Order of two Bloch levels at M in a tetragonal lattice with space group P4̄c2

A particle in the infinite continuum has H = −∇² + V, with

V = 0.4 C₁ − 0.8 C₂ − 0.6 C₃
C₁ = cos x + cos y
C₂ = sin x sin y sin z
C₃ = sin 2x sin y cos z − sin x sin 2y cos z

The coordinates are the phases bᵢ·r of the cell's reciprocal basis, so ∇² = ∂x² + ∂y² + 0.75∂z², with energies in units of ħ²b₁²/2m. Reciprocal vectors G = (h, j, l) have integer entries, and |G|² = h² + j² + 0.75l².

At Bloch vector k = (1/2, 1/2, 0), sector A is even under (x, y, z) → (x, −y, z + π), and odd under (−x, y, z + π). Sector B is even under (−y, −x, −z + π), and odd under (−x, y, z + π). Bound their lowest levels, E_A and E_B, and Δ = E_B − E_A.

Bounds are rounded outwards (lower ones down, upper ones up), and each term in a sum's upper bound is rounded up. Percentages, and bounds on Δ for this V, come from the printed numbers.

Term by term V ≥ −(0.4×2 + 0.8×1 + 0.6×2) = −2.8, and subdividing the cell proves V ≥ v = −1.15.

Sector A has symmetrized waves of kinetic energy 0.5, 1.25, 1.25, …, of which 14 are needed.

function | kinetic energy t | mean square
f₁ = sin(x/2) cos(y/2) | 0.5 | 1/4
f₂ = cos(x/2) sin(y/2) sin z | 1.25 | 1/8
f₃ = sin(3x/2) cos(y/2) | 2.5 | 1/4
f₄ = sin(x/2) cos(3y/2) | 2.5 | 1/4
f₅ = cos(3x/2) sin(y/2) sin z | 3.25 | 1/8
f₆ = cos(3x/2) sin(y/2) cos z | 3.25 | 1/8
f₇ = cos(x/2) sin(3y/2) sin z | 3.25 | 1/8
f₈ = cos(x/2) sin(3y/2) cos z | 3.25 | 1/8
f₉ = cos(3x/2) sin(3y/2) sin z | 5.25 | 1/8
f₁₀ = cos(3x/2) sin(3y/2) cos z | 5.25 | 1/8
f₁₁ = cos(5x/2) sin(y/2) cos z | 7.25 | 1/8
f₁₂ = cos(x/2) sin(5y/2) cos z | 7.25 | 1/8
f₁₃ = cos(5x/2) sin(3y/2) cos z | 9.25 | 1/8
f₁₄ = cos(3x/2) sin(5y/2) cos z | 9.25 | 1/8

C₁f₁ = (1/2) f₃ + (1/2) f₄
C₂f₁ = (1/4) f₂ − (1/4) f₅ + (1/4) f₇ − (1/4) f₉
C₃f₁ = (1/4) f₆ − (1/4) f₈ + (1/2) f₁₀ − (1/4) f₁₁ − (1/4) f₁₂ − (1/4) f₁₃ + (1/4) f₁₄
Vf₁ = −0.2 f₂ + 0.2 f₃ + 0.2 f₄ + 0.2 f₅ − 0.15 f₆ − 0.2 f₇ + 0.15 f₈ + 0.2 f₉ − 0.3 f₁₀ + 0.15 f₁₁ + 0.15 f₁₂ + 0.15 f₁₃ − 0.15 f₁₄

So f₁ has energy θ = 0.5, and squared couplings (after normalization) w₂ = 0.2²/2 = 0.02, w₃ = 0.2² = 0.04, w₄ = 0.2² = 0.04, w₅ = 0.2²/2 = 0.02, w₆ = 0.15²/2 = 0.01125, w₇ = 0.2²/2 = 0.02, w₈ = 0.15²/2 = 0.01125, w₉ = 0.2²/2 = 0.02, w₁₀ = 0.3²/2 = 0.045, w₁₁ = 0.15²/2 = 0.01125, w₁₂ = 0.15²/2 = 0.01125, w₁₃ = 0.15²/2 = 0.01125 and w₁₄ = 0.15²/2 = 0.01125. Orthogonal to f₁, H ≥ t + v ≥ 1.25 − 1.15 = 0.1. By the Schur complement, any E below 0.1 with Σ w/(t + v − E) ≤ θ − E is a lower bound. At E = 0.04 the sum is 0.02/0.06 + 0.08/1.31 + 0.0625/2.06 + 0.065/4.06 + 0.0225/6.06 + 0.0225/8.06 ≤ 0.334 + 0.062 + 0.031 + 0.017 + 0.004 + 0.003 = 0.451, and θ − E = 0.46, so E_A ≥ 0.04. Temple's inequality gives nothing from f₁, since 0.1, the bound on the sector's second level, doesn't exceed θ. V averages 0 in f₂, so f₁ + u f₂ has energy (0.5 − 0.2 u + 0.625 u²)/(1 + 0.5 u²), and u = 0.26 gives E_A ≤ 0.48.

Sector B starts at t = 0.5, 1.25, 2.5, …, of which eight are needed.

function | t | mean square
g₁ = sin(x/2) sin(y/2) | 0.5 | 1/4
g₂ = cos(x/2) cos(y/2) sin z | 1.25 | 1/8
g₃ = sin(3x/2) sin(y/2) + sin(x/2) sin(3y/2) | 2.5 | 1/2
g₄ = cos(3x/2) cos(y/2) cos z − cos(x/2) cos(3y/2) cos z | 3.25 | 1/4
g₅ = cos(3x/2) cos(y/2) sin z + cos(x/2) cos(3y/2) sin z | 3.25 | 1/4
g₆ = cos(3x/2) cos(3y/2) sin z | 5.25 | 1/8
g₇ = cos(5x/2) cos(y/2) cos z − cos(x/2) cos(5y/2) cos z | 7.25 | 1/4
g₈ = cos(5x/2) cos(3y/2) cos z − cos(3x/2) cos(5y/2) cos z | 9.25 | 1/4

C₁g₁ = −g₁ + (1/2) g₃
C₂g₁ = (1/4) g₂ − (1/4) g₅ + (1/4) g₆
C₃g₁ = (1/4) g₄ − (1/4) g₇ + (1/4) g₈
Vg₁ = −0.4 g₁ − 0.2 g₂ + 0.2 g₃ − 0.15 g₄ + 0.2 g₅ − 0.2 g₆ + 0.15 g₇ − 0.15 g₈

Here θ = 0.5 − 0.4 = 0.1, and w₂ = 0.2²/2 = 0.02, w₃ = 0.2²×2 = 0.08, w₄ = 0.15² = 0.0225, w₅ = 0.2² = 0.04, w₆ = 0.2²/2 = 0.02, w₇ = 0.15² = 0.0225 and w₈ = 0.15² = 0.0225. E must stay below 1.25 − 1.15 = 0.1. At E = −0.1 the sum is 0.02/0.2 + 0.08/1.45 + 0.0625/2.2 + 0.02/4.2 + 0.0225/6.2 + 0.0225/8.2 ≤ 0.100 + 0.056 + 0.029 + 0.005 + 0.004 + 0.003 = 0.197, and θ − E = 0.2, so E_B ≥ −0.1. Temple fails, as 0.1 ≤ θ. V averages −0.2 in g₃, so g₁ + u g₃ has energy (0.1 + 0.8 u + 4.6 u²)/(1 + 2 u²), and u = −0.089 gives E_B ≤ 0.07.

So far −0.58 ≤ Δ ≤ 0.03, which leaves the order open. Now let P project on a sector's n functions of least kinetic energy, listed above or not. Ritz's upper bound ignores the rest. Schur's lower bound keeps the couplings to them, but lowers V to −1.15 among them. Aronszajn's lowers W = V + 1.15 ≥ 0 to WP(PWP)⁻¹PW, and also bounds the second level, which Temple's inequality needs.

sector | n | Ritz (upper) | Schur | Aronszajn | Temple | (upper − best lower)/splitting | time
A | 1 | 0.50 | 0.04 | 0.06 | no bound | 121% | 4 ms
A | 3 | 0.48 | 0.33 | 0.35 | 0.00 | 36% | 4 ms
A | 9 | 0.411 | 0.386 | 0.387 | 0.257 | 6.6% | 4 ms
A | 20 | 0.3981 | 0.3905 | 0.3907 | 0.3310 | 2.0% | 5 ms
A | 44 | 0.39184 | 0.39165 | 0.39165 | 0.38889 | 0.052% | 10 ms
A | 107 | 0.3916746 | 0.3916690 | 0.3916691 | 0.3915234 | 0.0015% | 35 ms
B | 1 | 0.10 | −0.10 | −0.07 | −2.20 | 47% | 5 ms
B | 3 | 0.056 | 0.016 | 0.019 | −0.028 | 10% | 4 ms
B | 7 | 0.039 | 0.026 | 0.026 | −0.007 | 3.6% | 4 ms
B | 16 | 0.0308 | 0.0281 | 0.0282 | 0.0163 | 0.72% | 5 ms
B | 36 | 0.028502 | 0.028466 | 0.028466 | 0.028143 | 0.0099% | 9 ms
B | 81 | 0.02846914 | 0.02846876 | 0.02846876 | 0.02846267 | 0.00010% | 20 ms

Hence −0.36320584 ≤ Δ ≤ −0.36319996, and B is lower. Among all the levels at this k (uncertified), E_A is shared by bands 2 and 3 and E_B is band 1.

First-order perturbation theory gives Δ = −0.4. Second order gives 0.5 − 0.02/0.75 − 0.08/2 − 0.0625/2.75 − 0.065/4.75 − 0.0225/6.75 − 0.0225/8.75 ≈ 0.39102 for A, which is provably too low, by about 0.18% of |Δ|. For B it gives 0.1 − 0.02/0.75 − 0.08/2 − 0.0625/2.75 − 0.02/4.75 − 0.0225/6.75 − 0.0225/8.75 ≈ 0.00049, which is provably too low, by about 7.7% of |Δ|.

With λV in place of V, the two unrounded second-order sums predict Δ ≈ −0.4 λ + 0.009474 λ².

λ | predicted | certified Δ
−1 | 0.409 | [0.256, 0.257]
0.25 | −0.0994 | [−0.0988, −0.0987]
0.5 | −0.198 | [−0.194, −0.193]
1 | −0.391 | [−0.364, −0.363]
2 | −0.762 | [−0.610, −0.609]
4 | −1.45 | [−0.803, −0.802]